Two-dimensional H in a harmonic well and in an electric field of 0.06, odd in x: a moment bootstrap for the energy, and which identities to add

An electron moves in the xz plane at distance r from a nucleus of charge 1 fixed at the origin. A harmonic trap centred on the origin has frequency 0.15 along z and 0 across. An electric field of 0.06 is parallel to z. E is the lowest level that is odd in x. In atomic units
  H = −∇²/2 + V, with V = −1/r + 3z/50 + 9z²/800.
A large variational calculation gives E ≈ −0.225191 (computed). The task is to prove a lower bound without a basis set.

The configurations are |z| ≤ r. The lowest state is unique and has no nodes beyond those that its symmetry forces, so it is χ times a function of r and z, where χ = x. As ∇²χ = 0, ∇²(χf) = χΔf, where Δf = ∇²f + 2∇χ·∇f/χ. Then
  |∇r|² = 1, |∇z|² = 1, ∇r·∇z = z/r, Δr = 3/r, Δz = 0.

Let ψ be the lowest state, ⟨X⟩ the mean of X with weight |ψ|², and g = ∇ ln(ψ/χ). For any function f, ⟨f(H − E)⟩ = 0, which after integrating by parts reads
  ⟨f|g|²/2 + f(V − E) − Δf/4⟩ = 0.
For any vector field Y, integrating by parts gives
  ⟨Y·g + div Y/2⟩ = 0,
where div includes the weight |χ|², so that div(h∇v) = ∇h·∇v + hΔv. Here Y and ∇f must stay bounded near the charges, have no jumps, and grow at most like a power, so that no boundary term is left. The bootstrap keeps a few of these identities, forgets that they come from a wave function, and allows any probability distribution of the configuration and of g that satisfies them. The bound is the lowest energy of any allowed distribution. An identity that this distribution already satisfies can't improve it alone. One that it violates may not either, if other distributions tie with it. To prove a bound, add the identities with multipliers, so that f and Y become sums, and κ multiplies the virial theorem, ⟨|g|²/2 − V′/2⟩ = 0, where V′ is the derivative of V with respect to a dilation, which multiplies each term by its degree in length. Completing the square in g gives
  ⟨f(V − E) − κV′/2 − Δf/4 + div Y/2 − |Y|²/(2(f + κ))⟩ ≤ 0, provided that f ≥ 0 and f + κ ≥ 0.
So if the function in these brackets is nowhere negative with E₀ in place of E, then (E − E₀)⟨f⟩ ≥ 0, and E ≥ E₀. “Proved” means that this was verified rigorously for all configurations by Bernstein subdivision. Proved bounds are rounded down, and the gaps and their percentages come from the bounds and E as printed. Limits are for ε → 0⁺, and a vanishing probability can still add to a mean that is large there. The distributions are rounded, so they meet even the kept identities only to within about 3% of their terms.

Each round scans a list of 29 simple identities for single additions, taking each f with its matching Y. It also looks for groups, by adding all the identities up to some degree and, if they gain, dropping the least useful in turn. It sets aside additions that gain too little, are numerically doubtful, or would bring more than 6 new identities or 17 in all. Of the rest it keeps the one with the largest estimate of ln(old gap/new gap)/(n + 1), even if another has a better bound. Here n is the number of identities added, and the gap is to the computed E. Any other additions shown are picked afterwards, and only if their bounds are worse and don't nearly tie. The tests on the distributions also come afterwards, and play no part in the choice.

Start with (1) and (2):
  (1) f = 1: ⟨|g|²⟩/2 − ⟨1/r⟩ + 3⟨z⟩/50 + 9⟨z²⟩/800 − E = 0.
  (2) Y = ∇r: ⟨∇r·g⟩ + 3⟨1/r⟩/2 = 0.
With f = 1 and Y = 0.667∇r, E ≥ −0.303 is proved, which leaves a gap of 0.078 to the computed E.
The allowed distribution with the lowest energy is about this one (computed), which no wave function has:
  probability 1 at r = 2.66, z = −2.66 (along −z), with g = −0.667∇r
  probability 0.069ε at r = ε, z = 0 (at the origin, at 90° to +z), with g = −0.667∇r

Round 1. Some of the candidate identities, tested on this distribution with E = −0.303:
  (3) Y = ∇z: ⟨∇z·g⟩ = 0.
    Here the left side is 0.667.
  (4) Y = z∇r: ⟨z∇r·g⟩ + 2⟨z/r⟩ = 0.
    Here the left side is 1.77 − 2.00 ≈ −0.23.
  (5) The virial theorem, from ⟨[H, G]⟩ = 0 for the generator G of dilations: ⟨|g|²⟩/2 − ⟨1/r⟩/2 − 3⟨z⟩/100 − 9⟨z²⟩/800 = 0.
    Here the left side is 0.222 − 0.222 + 0.080 − 0.080 ≈ 0.000.
Adding identities to those kept so far would give (computed):
  (3): no gain (meaning under about 1% of what is left to gain)
  (3) and (4): E ≥ −0.254
  (4): no gain
  (5): no gain
Keep (3) and (4). With f = 1 and Y = (0.668 + 0.06z)∇r + 0.205∇z, E ≥ −0.255 is proved, which leaves a gap of 0.030.

Round 2. Some of the candidate identities:
  (6) Y = z∇z: ⟨z∇z·g⟩ + 1/2 = 0.
  (7) f = z²: ⟨z²|g|²⟩/2 − 1/2 − ⟨z²/r⟩ + 3⟨z³⟩/50 + 9⟨z⁴⟩/800 − E⟨z²⟩ = 0.
  (8) Y = z²∇z: ⟨z²∇z·g⟩ + ⟨z⟩ = 0.
  (9) Y = z²∇r: ⟨z²∇r·g⟩ + 5⟨z²/r⟩/2 = 0.
Adding identities to those kept so far would give (computed):
  (6): E ≥ −0.2483
  (5): no gain
  (6), (7), (8) and (9): E ≥ −0.2278
Keep (6), (7), (8) and (9). Leaving one of them out would give, for example (computed):
  (6), (7) and (8) alone: E ≥ −0.2458
  (6), (7) and (9) alone: E ≥ −0.2345
With f = 1 + 0.017z² and Y = (0.6677 + 0.0676z + 0.024z²)∇r + (0.2 + 0.0473z − 0.005z²)∇z, E ≥ −0.2279 is proved, which leaves a gap of 0.0027.

Round 3. Some of the candidate identities:
  (10) f = r: ⟨r|g|²⟩/2 − 3⟨1/r⟩/4 − 1 + 3⟨rz⟩/50 + 9⟨rz²⟩/800 − E⟨r⟩ = 0.
  (11) Y = r∇r: ⟨r∇r·g⟩ + 2 = 0.
  (12) Y = z³∇z: ⟨z³∇z·g⟩ + 3⟨z²⟩/2 = 0.
Adding identities to those kept so far would give (computed):
  (10) and (11): E ≥ −0.22774
  (5): E ≥ −0.22767
  (12): E ≥ −0.22679
Keep (12). With f = 1 + 0.0071z² and Y = (0.6671 + 0.0667z + 0.018z²)∇r + (0.2003 + 0.0386z − 0.0078z² − 0.00074z³)∇z, E ≥ −0.22683 is proved, which leaves a gap of 0.0016.
One more round was tried, but did not end in a better proved bound.

With 9 identities, the gap is 2.1% of the first one.